The best order of 5 unequal line charges in a linear harmonic trap

5 classical particles move on the x axis: 1 of kind A (charge q = 1, trap energy 0.5x²), 1 of kind B (charge q = 3, trap energy 1.5x²) and 3 of kind C (charge q = 4, trap energy 2x²). A pair at distance r adds −qq′ ln r. Find the order in the ground state, and enclose its energy E₀.

Bounds, including the cost of other orders, are rounded outwards (lower ones down, upper ones up), and the closest rival's energy down and its slack up. Percentages come from the printed bounds.

Clusters first. Write each trap energy as kx²/2. The k total 16, so Lagrange's identity bounds the trap energy below by Σ_pairs kk′r²/32, and each pair can be minimized alone.
pair | number | energy | best r | minimum
AB | 1 | (3/32)r² − 3 ln r | 4 | −2.6589
AC | 3 | (1/8)r² − 4 ln r | 4 | −3.5452
BC | 3 | (3/8)r² − 12 ln r | 4 | −10.6355
CC | 3 | (1/2)r² − 16 ln r | 4 | −14.1807
So E₀ ≥ −87.75. The sum of a triple's three such pair energies has the minimum (certified as below) ACB −15.381 (×3), ACC −19.486 (×3), BCC −30.975 (×3), CCC −36.997 (×1). Each pair lies in 3 triples, and dividing the total by 3 gives E₀ ≥ −78.18. The 5 clusters of 4, divided by 3, give −71.62.

In a fixed order each pair energy is convex in x′ − x, so it lies above its tangent at trial positions, a constant force qq′/r. The particles then decouple. With G the net force on one from the others, minimizing kx²/2 − Gx gives E ≥ E_trial − Σ (kx − G)²/(2k) for that whole order. Take ACCCB at −4.4, −2.68, −0.52, 1.57, 3.65. For each later particle, a row gives the distance, the pair energy and the force on that particle.
A₁ | 1.72, −2.1693, 2.3256 | 3.88, −5.42334, 1.0309 | 5.97, −7.14699, 0.67 | 8.05, −6.25702, 0.3727
C₂ | 2.16, −12.32173, 7.4074 | 4.25, −23.1507, 3.7647 | 6.33, −22.1436, 1.8957
C₃ | 2.09, −11.79463, 7.6555 | 4.17, −17.13499, 2.8777
C₄ | 2.08, −8.78841, 5.7692
particle | G | kx | slack
A₁ | −4.3992 | −4.4 | 3.2×10⁻⁷
C₂ | −10.7422 | −10.72 | 6.2×10⁻⁵
C₃ | −2.0949 | −2.08 | 2.8×10⁻⁵
C₄ | 6.321 | 6.28 | 0.00021
B₅ | 10.9153 | 10.95 | 0.00020
The rows' pair energies sum to −20.99665 − 57.61603 − 28.92962 − 8.78841, and the trap adds 49.49915. The minimum for ACCCB is therefore in [−66.8321, −66.8315].

trial for ACCCB | lower | upper | gap/(Σ_pairs qq′)
equal spacing 2 from −4.5, matched to the equilibrium | −67.33 | −66.53 | 0.81%
equilibrium rounded to 0.1 | −66.875 | −66.812 | 0.064%
equilibrium rounded to 0.01 | −66.83207 | −66.83156 | 0.00052%
equilibrium rounded to 0.001 | −66.8317304 | −66.8317235 | 7.0×10⁻⁶%
Here Σ_pairs qq′ = 99. Measured from the final upper bound, the cluster bounds leave 21%, 11% and 4.8%.

The closest rival, ABCCC, taken at −4.45, −2.98, −1.02, 1.06, 3.31, has the unbalanced forces 0.002, −0.02, −0.019, 0.037, −0.01, so it can't go below its energy less its slack, −66.686 − 0.001 = −66.687. Certifying all 10 orders (up to reflection) at their equilibria, in interval arithmetic, took 0.01 s.
rank | order | spacings | E, at least
1 | ACCCB | 1.72, 2.16, 2.09, 2.07 | −66.8317255
2 | ABCCC | 1.47, 1.96, 2.08, 2.25 | −66.686
3 | ACCBC | 1.72, 2.15, 1.86, 2.00 | −66.546
4 | ACBCC | 1.71, 1.92, 1.85, 2.24 | −66.520
5 | BACCC | 1.29, 1.39, 2.08, 2.25 | −66.418
6 | BCCAC | 2.07, 2.08, 1.37, 1.46 | −66.397
7 | BCACC | 2.06, 1.34, 1.34, 2.23 | −66.321
8 | CACBC | 1.46, 1.37, 1.85, 2.00 | −66.108
9 | CABCC | 1.44, 1.16, 1.84, 2.24 | −66.054
10 | CBACC | 1.98, 1.13, 1.32, 2.23 | −66.005
The first equilibrium's energy is at most −66.8317254. So −66.8317255 ≤ E₀ ≤ −66.8317254, and the ground state is ACCCB. Any inequivalent order costs at least 0.14 more, about 0.14% of Σ_pairs qq′.